Cutting a 12-site piece of the triangular lattice into fragments: lower bounds in the Hubbard model

The sites, with one orbital each, lie on a triangular grid:

 1   2   3       4   5
   6       7   8   9
    10  11  12

The 17 nearest-neighbour bonds are 1–2–3, 4–5, 7–8–9, 10–11–12, 1–6, 2–6, 3–7, 4–8, 4–9, 5–9, 6–10, 7–11, 7–12 and 8–12. The Hamiltonian is H = −t Σ hᵢⱼ + U Σ nᵢ↑nᵢ↓, where hᵢⱼ = Σσ (c†ᵢσ cⱼσ + h.c.) hops along a bond. Here t = 1 and U = 4, so energies are in units of t.

We bound E₀, the lowest energy of this finite lattice model with 12 electrons, using interacting pieces of at most five sites.

Bounds are rounded outwards (lower ones down, upper ones up, after a tiny safety margin that can shift even round values), unless marked “about”. Gaps and percentages come from the printed numbers.

From above, the best determinant found, which breaks spin symmetry with |n↑ − n↓| up to 0.86, gives −6.392 and a Lanczos vector of spin 0 over 853,776 determinants gives E₀ ≤ −7.657, with a hopping energy of −13.1. For a lower bound, put xᵢ = nᵢ − 1 and qᵢ = xᵢ²/2. Since Σxᵢ = 0, the on-site terms equal 4Σqᵢ, and any multiple μΣxᵢ can be subtracted. If H is cut into pieces, E₀ is at least the sum of their lowest eigenvalues, each taken over all electron numbers N and spins S (Anderson's bound).

Start with the bonds. Each term is shared equally among those of the 17 pieces that contain it. Here μ = 0. Like pieces share a row.

piece | how many | N, S | energy ≥
−h₁₂ + 2q₁ + (4/3)q₂ | 7 | 2, 0 | −1.3334
−h₂₆ + (4/3)(q₂ + q₆) | 3 | 2, 0 | −1.4416
−h₃₇ + 2q₃ + q₇ | 1 | 2, 0 | −1.3861
−h₄₈ + (4/3)q₄ + q₈ | 5 | 2, 0 | −1.5001
−h₇₈ + q₇ + q₈ | 1 | 2, 0 | −1.5616

So E₀ ≥ −7×1.3334 − 3×1.4416 − 1.3861 − 5×1.5001 − 1.5616 = −24.1068. The pieces' ground states disagree: ⟨q₇⟩ is 0.162 in {3, 7} but 0.189 in {7, 8} (the symmetry-averaged trial state has 0.147). Moving a little of a term to the piece where it contributes the higher energy raises the sum.

The next table tunes the shares, then adds a free-electron piece that spans the whole graph (its minimum is −Σ|one-electron levels|), and then lets overlapping pieces trade terms Sᵢ·Sⱼ, xᵢxⱼ and longer hops that cancel in the sum. Each entry has its own tuned μ. A piece that lies inside a larger one is dropped.

pieces | how many | sites in each | equal | tuned | free piece | trades | gap/hopping energy | seconds
bonds | 17 | 2 | −24.11 | −24.06 | −14.38 | −14.38 | 51% | 1.2
stars (a site and its neighbours) | 8 | 3–5 | −10.52 | −9.10 | −9.10 | −8.92 | 9.6% | 3.3
connected triples | 24 | 3 | −14.39 | −11.59 | −10.89 | −10.72 | 23% | 5.7
connected sets of four | 35 | 4 | −14.66 | −9.37 | −9.37 | −9.00 | 10% | 21

For the stars, the three steps remove 50%, 0% and 6% of the equal shares' gap. Without the free piece, the tuned bonds do worse than simply dropping U, which gives about −17.00.

Here is a whole certificate on the stars, with the shares from the column “tuned” rounded. Here μ = 0.2. A piece's slack is its mean in the trial state less its bound.

piece | copies | N, S | energy ≥ | slack
−0.7h₁₂ − 0.3h₁₆ − 0.5(h₂₃ + h₂₆) + 1.9q₁ + 3.3q₂ + 0.45q₃ + 0.2q₆ − 0.15x₁ + 0.05x₃ − 0.25x₆ | 1 | 5, 1/2 | −1.137 | 0.159
−0.3h₁₂ − 0.7h₁₆ − 0.5(h₂₆ + h₆,₁₀) + 2.1q₁ + 0.25q₂ + 3.65q₆ + 0.4q₁₀ − 0.05x₁ − 0.15x₂ + 0.1x₆ + 0.2x₁₀ | 1 | 4, 1 | −1.050 | 0.161
−0.5(h₂₃ + h₃₇) + 0.45q₂ + 3q₃ + 0.1q₇ − 0.05(x₂ + x₇) − 0.5x₃ | 1 | 3, 1/2 | −0.798 | 0.187
−0.5h₃₇ − 0.8h₇₈ − 0.75h₇,₁₁ − 0.9h₇,₁₂ − 0.7h₈,₁₂ − 0.65h₁₁,₁₂ + 0.55q₃ + 3.85q₇ + 1.35q₈ + 1.05q₁₁ + 3.65q₁₂ + 0.25x₃ − 0.15(x₇ + x₁₂) − 0.2(x₈ + x₁₁) | 1 | 5, 1/2 | −2.036 | 0.350
−(h₄₅ + h₅₉) − 0.7(h₄₈ + h₈₉) − 0.95h₄₉ + 3.7(q₄ + q₉) + 4q₅ + 0.15q₈ − 0.15(x₄ + x₉) − 0.2x₅ − 0.05x₈ | 1 | 3, 1/2 | −2.023 | 0.131
−0.3(h₄₈ + h₈₉ + h₈,₁₂) − 0.05(h₄₉ + h₇,₁₂) − 0.2h₇₈ + 0.3(q₄ + q₉) + 0.05q₇ + 2.5q₈ + 0.2q₁₂ − 0.05(x₄ + x₉) + 0.05x₈ | 1 | 5, 1/2 | −0.620 | 0.190
−0.5h₆,₁₀ − 0.55h₁₀,₁₁ + 0.15q₆ + 3.1q₁₀ + 0.45q₁₁ − 0.05(x₆ + x₁₁) − 0.4x₁₀ | 1 | 3, 1/2 | −0.831 | 0.178
−0.25h₇,₁₁ − 0.05h₇,₁₂ − 0.45h₁₀,₁₁ − 0.35h₁₁,₁₂ + 0.5q₁₀ + 2.5q₁₁ + 0.15q₁₂ + 0.05x₁₁ − 0.05x₁₂ | 1 | 3, 1/2 | −0.706 | 0.189

So E₀ ≥ −1.137 − 1.050 − 0.798 − 2.036 − 2.023 − 0.620 − 0.831 − 0.706 = −9.201. The slacks add up to 1.545, which is this certificate's gap up to rounding, and 23% of that lies in the piece on {3, 7, 8, 11, 12}. The best entry in the table of all the cuts gives −8.92 ≤ E₀ ≤ −7.657.